Particular solutions in a notched heptagon

The vertices are A(1, 0), B(7, 1), C(8, 0), D(9, 1), E(6, 3), F(2, 3) and G(0, 1), anticlockwise. Enclose the lowest eigenvalues of the continuum −∇² with hard walls.

Bounds are rounded outwards (lower ones down, upper ones up), and the relative error ε is rounded up.

In polar coordinates about a corner, with θ = 0 on the next side and continuous across the polygon, write [ν] = J_ν(1.35r) sin νθ. If ν is a multiple of 180°/angle, this vanishes on both adjacent sides. The sum u of the terms below solves −∇²u = 1.35²u exactly, and is fitted to be small on the walls. Every fit starts from an accurate finite-element estimate of the level.

corner | angle | terms | r, θ at (3, 1.5) | value there
A | 125.54° | 0.32[1.434] − 0.44[2.868] | 2.500, 27.4° | −0.094
B | 234.46° | 0.1[0.768] − 0.28[1.535] − 0.69[3.071] + 0.93[3.839] | 4.031, 217.9° | 0.446
C | 90° | −0.25[2] − 0.12[4] | 5.220, 118.3° | −0.078
D | 78.69° | 0.44[2.287] | 6.021, 28.9° | −0.070
E | 146.31° | 0.63[1.230] + 0.38[2.461] − 0.36[3.691] | 3.354, 26.6° | −0.066
F | 135° | 1.58[4/3] − 0.17[8/3] − 0.36[4] | 1.803, 78.7° | 0.859
G | 90° | 0.01[2] | 3.041, 54.5° | 0.003

side | u at its midpoint, corner by corner | proved bound on its size along the side
AB | −0.04697 − 0.12918 + 0.10389 + 0.07327 − 0.00097 = 0.00004 | 0.014
BC | −0.0307 + 0.1171 − 0.2405 + 0.1568 + 0.0025 = 0.0052 | 0.0084
CD | 0.0092 − 0.1192 − 0.1812 + 0.2850 + 0.0003 = −0.0059 | 0.0067
DE | 0.0328 + 0.0666 − 0.0947 − 0.0200 + 0.0024 = −0.0129 | 0.015
EF | −0.1449 + 0.2440 − 0.0361 − 0.0607 − 0.0015 = 0.0008 | 0.014
FG | 0.2451 − 0.3182 + 0.0796 + 0.0845 − 0.0920 = −0.0010 | 0.015
GA | −0.1158 + 0.0684 + 0.0518 + 0.0712 − 0.0608 = 0.0148 | 0.019

On the disc of radius 1.15 about (3, 1.5), the angular mean of u is 1.000 J₀(1.35r), whose square integrates to 1.000²π×1.15²(J₀² + J₁²), with J₀ = 0.482 and J₁ = 0.565 at the rim. So ‖u‖ ≥ 1.51. Then ε = (wall maximum)√area/‖u‖ ≤ 0.019√17.5/1.51 ≤ 0.053, and Moler–Payne puts a level between 1.35²/(1 ± ε), in [1.73, 1.93]. It is λ₁, since finite elements prove λ₂ ≥ 2.69. Longer sums, with the wavenumber refitted, give:

terms | relative error ε | lower | upper | time
24 | 0.013 | 1.808 | 1.856 | 0.2 s
32 | 0.00075 | 1.8307 | 1.8335 | 0.4 s
40 | 0.00015 | 1.83180 | 1.83236 | 0.5 s
48 | 2.4×10⁻⁵ | 1.832035 | 1.832124 | 0.4 s

With one corner left out and all 40 terms placed at the others, ε is 0.048 without F (ν = 4/3), 0.037 without B (ν = 0.768), 0.025 without E (ν = 1.230), 0.018 without A (ν = 1.434), 0.00013 without D (ν = 2.287), 0.00012 without C (ν = 2) and 0.00011 without G (ν = 2).

Higher levels are enclosed in the same way, and numbered by finite-element bounds on their neighbours.

level | the one before ≤ | the next ≥ | ε, 48 terms | enclosure
2 | 1.84 | 3.87 | 0.00012 | 2.72299 to 2.72365
3 | 2.73 | 5.23 | 0.00028 | 3.9209 to 3.9232
4 | 3.93 | 6.23 | 0.00093 | 5.3261 to 5.3361